Proving Temple's hypothesis for ¹A₁, ³E and ¹E in two electrons on charges 3/2, 3/2, 3/2 and 1 (regular tetrahedron, R = 1.5 bohr)

Two electrons move in the continuum around fixed point charges: X(1), X(2), X(3) and X(4) form a regular tetrahedron of edge R, where R = 1.5. In atomic units Ĥ = h₁ + h₂ + 1/r₁₂, with h = −∇²/2 − (3/2)/r_X(1) − (3/2)/r_X(2) − (3/2)/r_X(3) − 1/r_X(4). Energies omit the Coulomb energy among the centres, 3·(3/2)/1.5 + 3·(9/4)/1.5 = 7.5. The point group is C3v, with X(1) at (0.43, 0.75, −0.22), X(2) at (0.43, −0.75, −0.22), X(3) at (−0.87, 0, −0.22) and X(4) at (0, 0, 1.00). In each of the sectors ¹A₁ (totally symmetric), ³E (transforming like x) and ¹E, the levels are E₀ ≤ E₁ ≤ …, with each multiplet counted once. How much repulsion must a bound on E₁ keep for Temple's inequality to bound E₀?

Bounds are rounded outwards (lower ones and ρ down, upper ones up). Gaps and widths come from the printed numbers, and the gaps are rounded up.

For a normalized ψ of K symmetrized correlated Gaussians, λ = ⟨Ĥ⟩ is an upper bound and r = (Ĥ − λ)ψ is the residual. If λ < ρ ≤ E₁, then (Ĥ − E₀)(Ĥ − ρ) ≥ 0, which gives Temple's E₀ ≥ λ − ‖r‖²/(ρ − λ). Even with half its kinetic energy, h is certified to stay above −5.5. So with T the electrons' kinetic energy and any s > 0, Ĥ + c ≥ (T + s)/2 for c = 11 + s/2. Dividing the product by Ĥ + c discounts the residual's short wavelengths, and gives the weighted bound E₀ ≥ λ − μ(ρ + c)/(ρ − λ) for a certified μ ≥ 2⟨r|(T + s)⁻¹|r⟩. Both norms are rounded up far enough to cover the rounding of λ.

The states of h below −0.74 are counted by the eigenvalues above 1 of its Birman–Schwinger kernel. Expanding that in 1540 Sturmians, with a bound on the rest, shows that eigenvalue number 30 is at most 0.944, so there are only 29: 10×a₁ + 9×e + a₂. Gaussian orbitals |i⟩ approximate those, and 2×a₁ + 2×e more allow for correlation. Bounds on their residuals prove h ≥ Σ eᵢ|i⟩⟨i| − 0.74(1 − P), where P projects on all 35. These are the main ones used below, with their radius about the centre of charge, their mean inverse distance from each kind of centre (which shows where they sit) and their e:

orbital | √⟨r²⟩ | ⟨1/r_X(1)⟩ | ⟨1/r_X(4)⟩ | e
1a₁ | 1.01 | 1.07 | 0.86 | −4.375
1e | 1.33 | 1.02 | 0.65 | −3.095
2a₁ | 1.45 | 0.70 | 1.24 | −2.747
3a₁ | 2.28 | 0.55 | 0.51 | −1.900
2e | 2.1 | 0.61 | 0.53 | −1.701
4a₁ | 2.1 | 0.57 | 0.64 | −1.659
3e | 2.3 | 0.52 | 0.54 | −1.566
4e | 2.9 | 0.46 | 0.38 | −1.399
5a₁ | 3.1 | 0.39 | 0.50 | −1.327
5e | 3.9 | 0.34 | 0.33 | −0.960

Without repulsion a configuration has its bare energy, the sum of its e. A state with an electron outside P is only known to lie above −4.375 − 0.74 = −5.115, a ceiling on every bound from these orbitals. Bazley's projection restores part of the repulsion: by Cauchy–Schwarz, 1/r₁₂ is at least the operator that is (Q r₁₂ Q)⁻¹ on a set Q of configurations and 0 elsewhere, so that replacement lowers every level. A bound is set either by an eigenvalue of the matrix inside Q or by something left outside. Q starts from the lowest two configurations. Each later step adds the lowest one outside if that holds the bound down, and otherwise the one that gains most at that step. The first few give a certificate: with their bare energies D on a diagonal and a rounded matrix M ≥ Q r₁₂ Q, completing squares in D + M⁻¹ − x leaves as many negative ones as there are eigenvalues below x. That is done with the exact M⁻¹ and shown rounded, without terms under 0.0005, and rounding M and x can leave it a little below the table's row for the same configurations. The conclusions use each table's last row, and not these short certificates. Each table also shows how far below λ the two bounds on E₀ fall with that ρ, rounded up.

¹A₁ has 12·13/2 (a₁⊗a₁) + 11·12/2 (e⊗e) + 1·2/2 (a₂⊗a₂) = 145 configurations. With K = 128 (54 s), λ = −7.8480891, ‖r‖² = 0.0446, s = 2, c = 12 and μ = 6.19×10⁻⁶.

added to Q | its bare energy | ρ set by | ρ | ρ − λ | Temple gap | weighted gap
nothing |  | 1a₁ 2a₁ | −7.122 | 0.7260891 | 0.0615 | 0.0000416
(1a₁)² | −4.375 − 4.375 = −8.750 | 1a₁ 2a₁ | −7.122 | 0.7260891 | 0.0615 | 0.0000416
1a₁ 2a₁ | −4.375 − 2.747 = −7.122 | Q's matrix | −6.452 | 1.3960891 | 0.0320 | 0.0000246
1a₁ 5a₁ | −4.375 − 1.327 = −5.702 | Q's matrix | −6.436 | 1.4120891 | 0.0316 | 0.0000244
1e 3e | −3.095 − 1.566 = −4.661 | Q's matrix | −6.427 | 1.4210891 | 0.0314 | 0.0000243
2a₁ 4a₁ | −2.747 − 1.659 = −4.406 | Q's matrix | −6.421 | 1.4270891 | 0.0313 | 0.0000242
(2a₁)² | −2.747 − 2.747 = −5.494 | Q's matrix | −6.415 | 1.4330891 | 0.0312 | 0.0000242
all 145 |  | Q's matrix | −6.389 | 1.4590891 | 0.0306 | 0.0000239

Dropping the repulsion already gives ρ > λ. For the first three, with x = −6.437:

rows of M | rows of M⁻¹, to four decimals | diagonal of D + M⁻¹ − x
1.317  −0.034  −0.013 | 0.7598  0.0188  0.0056 | −1.5532
−0.034  1.493  −0.389 | 0.0188  0.6930  0.0875 | 0.0080
−0.013  −0.389  3.085 | 0.0056  0.0875  0.3352 | 1.0702

The quadratic form is about −1.553(v₁ − 0.012v₂ − 0.004v₃)² + 1.070(v₃ + 0.082v₂)² + 0.0011v₂². Outside Q nothing is below 1a₁ 3a₁ at −6.275, so E₁ ≥ −6.437, against the table's −6.436.

³E has 12·11 (a₁⊗e) + 11·10/2 (e⊗e) + 11·1 (e⊗a₂) = 198 configurations. With K = 128 (49 s), λ = −6.844096, ‖r‖² = 0.0760, s = 2, c = 12 and μ = 2.12×10⁻⁵.

added to Q | its bare energy | ρ set by | ρ | ρ − λ | Temple gap | weighted gap
nothing |  | 1a₁ 2e | −6.076 | 0.768096 | 0.0990 | 0.000164
1a₁ 1e | −4.375 − 3.095 = −7.470 | 1a₁ 2e | −6.076 | 0.768096 | 0.0990 | 0.000164
1a₁ 2e | −4.375 − 1.701 = −6.076 | 1a₁ 3e | −5.941 | 0.903096 | 0.0842 | 0.000143
1a₁ 3e | −4.375 − 1.566 = −5.941 | 1e 2a₁ | −5.842 | 1.002096 | 0.0759 | 0.000131
1e 2a₁ | −3.095 − 2.747 = −5.842 | 1a₁ 4e | −5.774 | 1.070096 | 0.0711 | 0.000124
1a₁ 4e | −4.375 − 1.399 = −5.774 | Q's matrix | −5.619 | 1.225096 | 0.0621 | 0.000111
1a₁ 5e | −4.375 − 0.960 = −5.335 | Q's matrix | −5.613 | 1.231096 | 0.0618 | 0.000110
all 198 |  | Q's matrix | −5.590 | 1.254096 | 0.0607 | 0.000109

Dropping the repulsion already gives ρ > λ. For the first three, with x = −5.619:

rows of M | rows of M⁻¹, to four decimals | diagonal of D + M⁻¹ − x
1.771  −0.087  −0.030 | 0.5659  0.0224  0.0071 | −1.2851
−0.087  2.189  0.018 | 0.0224  0.4577  −0.0033 | 0.0007
−0.030  0.018  2.328 | 0.0071  −0.0033  0.4297 | 0.1077

The quadratic form is about −1.285(v₁ − 0.017v₂ − 0.006v₃)² + 0.108(v₃ − 0.029v₂)² + 0.0010v₂². Outside Q nothing is below 1e 2a₁ at −5.842, so E₁ ≥ −5.842.

¹E has 12·11 (a₁⊗e) + 11·12/2 (e⊗e) + 11·1 (e⊗a₂) = 209 configurations. With K = 128 (56 s), λ = −6.557386, ‖r‖² = 0.0816, s = 2, c = 12 and μ = 3.65×10⁻⁵.

added to Q | its bare energy | ρ set by | ρ | ρ − λ | Temple gap | weighted gap
nothing |  | (1e)² | −6.190 | 0.367386 | 0.223 | 0.000578
1a₁ 1e | −4.375 − 3.095 = −7.470 | (1e)² | −6.190 | 0.367386 | 0.223 | 0.000578
(1e)² | −3.095 − 3.095 = −6.190 | 1a₁ 2e | −6.076 | 0.481386 | 0.170 | 0.000450
1a₁ 2e | −4.375 − 1.701 = −6.076 | 1a₁ 3e | −5.941 | 0.616386 | 0.133 | 0.000359
1a₁ 3e | −4.375 − 1.566 = −5.941 | 1e 2a₁ | −5.842 | 0.715386 | 0.115 | 0.000315
1e 2a₁ | −3.095 − 2.747 = −5.842 | 1a₁ 4e | −5.774 | 0.783386 | 0.105 | 0.000291
1a₁ 4e | −4.375 − 1.399 = −5.774 | Q's matrix | −5.676 | 0.881386 | 0.0926 | 0.000262
all 209 |  | Q's matrix | −5.648 | 0.909386 | 0.0898 | 0.000255

Dropping the repulsion already gives ρ > λ. For the first three, with x = −5.676:

rows of M | rows of M⁻¹, to four decimals | diagonal of D + M⁻¹ − x
1.300  −0.215  −0.060 | 0.7884  0.1054  0.0365 | −1.0056
−0.215  1.711  −0.298 | 0.1054  0.6130  0.0877 | 0.0990
−0.060  −0.298  2.155 | 0.0365  0.0877  0.4772 | 0.0772

The quadratic form is about −1.006(v₁ − 0.105v₂ − 0.036v₃)² + 0.110(v₂ + 0.832v₃)² + 0.0024v₃². Outside Q nothing is below 1a₁ 3e at −5.941, so E₁ ≥ −5.941.

Below, E₀ is enclosed by λ and the smallest gap. Separate Ritz calculations bound E₁ from above. The width of E₀'s enclosure is given relative to the ionization energy (the ion's ground energy, from a separate trial function, less this level's upper bound: −4.373 + 7.848 = 3.475 for ¹A₁, −4.373 + 6.844 = 2.471 for ³E, −4.373 + 6.557 = 2.184 for ¹E).

sector | leading configurations of E₀ → E₁ (uncertified) | E₀ | width | E₁ | E₁ − E₀
¹A₁ | (1a₁)² (97%) → 1a₁ 2a₁ (95%) | [−7.8481130, −7.8480891] | 0.00069% | [−6.389, −6.336] | [1.459, 1.513]
³E | 1a₁ 1e (99%) → 1a₁ 2e (95%) | [−6.844205, −6.844096] | 0.0044% | [−5.59, −5.567] | [1.254, 1.278]
¹E | 1a₁ 1e (94%) → 1a₁ 2e (61%) | [−6.557641, −6.557386] | 0.012% | [−5.648, −5.630] | [0.909, 0.928]

The second Ritz value of ψ's Gaussians, −6.302 in ¹A₁, −5.450 in ³E and −5.530 in ¹E, is above E₁ and would be a false ρ. The lowest triplet is ³E, as the same methods give ³A₁ ≥ −6.535 and ³A₂ ≥ −5.612.